The ground-state spin of Mn₁₅ as a ring of 5 diamonds

Sites 1, 4, 7, 10, 12, 14 are Mn⁴⁺ (s = 3/2); sites 2, 3, 5, 6, 8, 9, 11, 13, 15 are Mn³⁺ (s = 2). H = Σ J Sᵢ·Sⱼ over 25 bonds (model values, cm⁻¹):
J = 30 on 1–14, 1–15, 2–4, 3–4, 4–5, 4–6, 5–7, 6–7, 7–8, 7–9, 10–11, 10–12
J = 20 on 1–2, 1–3, 2–3, 8–9, 8–10, 9–10, 11–12, 12–13, 13–14, 14–15
J = 10 on 5–6
J = −4 on 11–13, 13–15
Without diagonalizing, which total spin from 0 to 27 has the least energy E(S)? M is the total Sᶻ.

Bounds are rounded outwards (lower ones down, upper ones up). Differences and the percentage come from the printed bounds.

Lieb–Mattis fails on the loop 1–2–3–1, with its 3 antiferromagnetic bonds. A best collinear state turns 2, 3, 5, 6, 8, 9, 11, 13, 15 down and frustrates 1–14, 2–3, 5–6, 8–9, 10–12, for an energy −1747 + 2×335 = −1077 and |M| = 9. A matrix-product state certifies E(7) ≤ −1325.7. Any sector with a lower bound above that is out.

Split H − 94M into solvable pieces, whose minima add up to a lower bound. S(A) sums the spins on the sites A, and a ⊗ b → c gives the sizes of two spins and of their sum. M′ is a piece's own M:
  2 S₁·S₁₄ is least at 3/2 ⊗ 3/2 → 0: 2×(−3.75) = −7.5; likewise S₁₀·S₁₂
  −2 S₅·S₆ is least at 2 ⊗ 2 → 4: 2×(−4) = −8
  −4 S₁₁·S₁₃ is least at 2 ⊗ 2 → 4: 4×(−4) = −16; likewise S₁₃·S₁₅
  16 S₁₂·S₁₃ − 40M′ is least at 3/2 ⊗ 2 → 3/2: 16×(−3) − 40×(3/2) = −108; likewise S₁₃·S₁₄
  2 S₁·S(2,15) − 7M′ is least at 3/2 ⊗ 4 → 5/2: 2×(−7.5) − 7×(5/2) = −32.5; likewise S₁·S(3,15), S₁₀·S(8,11) and S₁₀·S(9,11)
  6 S₁·S(2,3,14) is least at 3/2 ⊗ 11/2 → 4: 6×(−9.75) = −58.5; likewise S₁₀·S(8,9,12)
  4 S₁·S(2,3,15) − 22M′ is least at 3/2 ⊗ 6 → 9/2: 4×(−10.5) − 22×(9/2) = −141; likewise S₁₀·S(8,9,11)
  2 S₁·S(2,3,14,15) is least at 3/2 ⊗ 15/2 → 6: 2×(−12.75) = −25.5; likewise S₁₀·S(8,9,11,12)
  8 S₄·S(5,6) − 28M′ is least at 3/2 ⊗ 4 → 5/2: 8×(−7.5) − 28×(5/2) = −130; likewise S₇·S(5,6)
  16 S₄·S(2,3,5,6) is least at 3/2 ⊗ 8 → 13/2: 16×(−13.5) = −216; likewise S₇·S(5,6,8,9)
  4 S₁₃·S(12,14) − 14M′ is least at 2 ⊗ 3 → 3: 4×(−3) − 14×3 = −54
  3 S(1,2,3)² − 18M′ is least at spin 5/2: 3×8.75 − 18×(5/2) = −18.75; likewise S(8,9,10)²
  10 S(1,14,15)² − 40M′ is least at spin 1: 10×2 − 40×1 = −20; likewise S(10,11,12)²
  7 S(2,3,4)² − 47M′ is least at spin 5/2: 7×8.75 − 47×(5/2) = −56.25; likewise S(7,8,9)²
  3 S(4,5,6)² − 19M′ is least at spin 5/2: 3×8.75 − 19×(5/2) = −21.25; likewise S(5,6,7)²
Bonds in several pieces get their full J: 2×6 + 4 + 2×2 = 20 on 1–2; 20 + 6 + 2×2 = 30 on 1–14; 20 + 4 + 3×2 = 30 on 1–15; 14 + 6 = 20 on 2–3; 16 + 14 = 30 on 2–4; 16 + 8 + 6 = 30 on 4–5; 2×6 − 2 = 10 on 5–6; 16 + 4 = 20 on 12–13 (and bonds equivalent by symmetry). The pieces' fields total 40 + 22 + 18 + 2×7 = 94 on 1, 10; 47 + 22 + 18 + 7 = 94 on 2, 3, 8, 9; 47 + 28 + 19 = 94 on 4, 7; 2×28 + 2×19 = 94 on 5, 6; 40 + 22 + 2×7 = 76 on 11, 15; 2×40 + 14 = 94 on 12, 13, 14. The field missing on single spins costs at most 2×18×2 = 72. Subtract the squares' s(s+1) terms, 679.5. The sum is −2×7.5 − 8 − 2×16 − 2×108 − 4×32.5 − 2×58.5 − 2×141 − 2×25.5 − 2×130 − 2×216 − 54 − 2×18.75 − 2×20 − 2×56.25 − 2×21.25 − 72 − 679.5 = −2581, so at M = S, E(S) ≥ −2581 + 94S. That reaches −1325.7 at S ≈ 13.35, and excludes S ≥ 14.

A moment bound minimizes ⟨H⟩ requiring only ⟨O†O⟩ ≥ 0 for spin polynomials O of a given degree (at degree 3, scalars and vectors on connected sites), and that S² acts as S(S+1) in the moments used. Optimality adds two facts about a sector's lowest state: ⟨[H, Sᵢ·Sⱼ×Sₖ]⟩ = 0, and ⟨[O, [H, O]]⟩ ≥ 0 for O = Σ c Sᵢ·Sⱼ. Certified bounds on E(S) (costs are for S = 7), with a dash where one wasn't run:
S | multiplets | degree 1 (38 moments, <0.1 s) ≥ | degree 2 (1379, 2 s) ≥ | + optimality (1379, 4 s) ≥ | + degree 3 (4021, 34 s) ≥ | trial ≤
0 | 1.2×10⁷ | −1581.4 | −1243.0 | – | – | –
1 | 3.4×10⁷ | −1632.6 | −1265.7 | – | – | –
2 | 5.2×10⁷ | −1662.2 | −1282.1 | – | – | –
3 | 6.5×10⁷ | −1685.2 | −1294.7 | – | – | –
4 | 7.2×10⁷ | −1702.9 | −1306.3 | – | – | –
5 | 7.4×10⁷ | −1717.1 | −1318.6 | – | – | –
6 | 7.0×10⁷ | −1733.4 | −1331.0 | −1329.0 | −1319.8 | −1312.3
7 | 6.2×10⁷ | −1751.8 | −1340.8 | −1338.7 | −1329.0 | −1325.7
8 | 5.2×10⁷ | −1768.4 | −1344.5 | −1342.2 | −1332.3 | −1325.5
9 | 4.1×10⁷ | −1780.9 | −1340.7 | −1338.6 | −1328.9 | −1320.5
10 | 3.1×10⁷ | −1788.7 | −1330.1 | −1328.1 | −1318.9 | –
11 | 2.2×10⁷ | −1791.1 | −1310.2 | – | – | –
12 | 1.5×10⁷ | −1784.6 | −1272.3 | – | – | –
13 | 9,668,250 | −1762.4 | −1214.8 | – | – | –
The spins not listed are already excluded.

Degree 1 removes none; degree 2 removes S = 0 to 5, 11, 12 and 13; optimality removes none; degree 3 removes S = 6 and 10. E(7) is enclosed to 3.3 cm⁻¹ (0.25% of 1325.7). The bounds don't decide among S = 7, 8 and 9. The trial energy for S = 8 is 0.2 cm⁻¹ above that for 7, and E(8) is enclosed to 6.8.

Uncertified mean ⟨Sᶻᵢ⟩ at M = S = 7 in the last relaxation (trial state in brackets): −1.13 (−1.14) on {1,10}, 1.29 (1.32) on {2,3,8,9}, −1.20 (−1.20) on {4,7}, 1.79 (1.79) on {5,6}, 1.47 (1.45) on {11,15}, −0.16 (−0.19) on {12,14}, 0.32 (0.32) on {13}. Over all sites they add up to M, apart from rounding.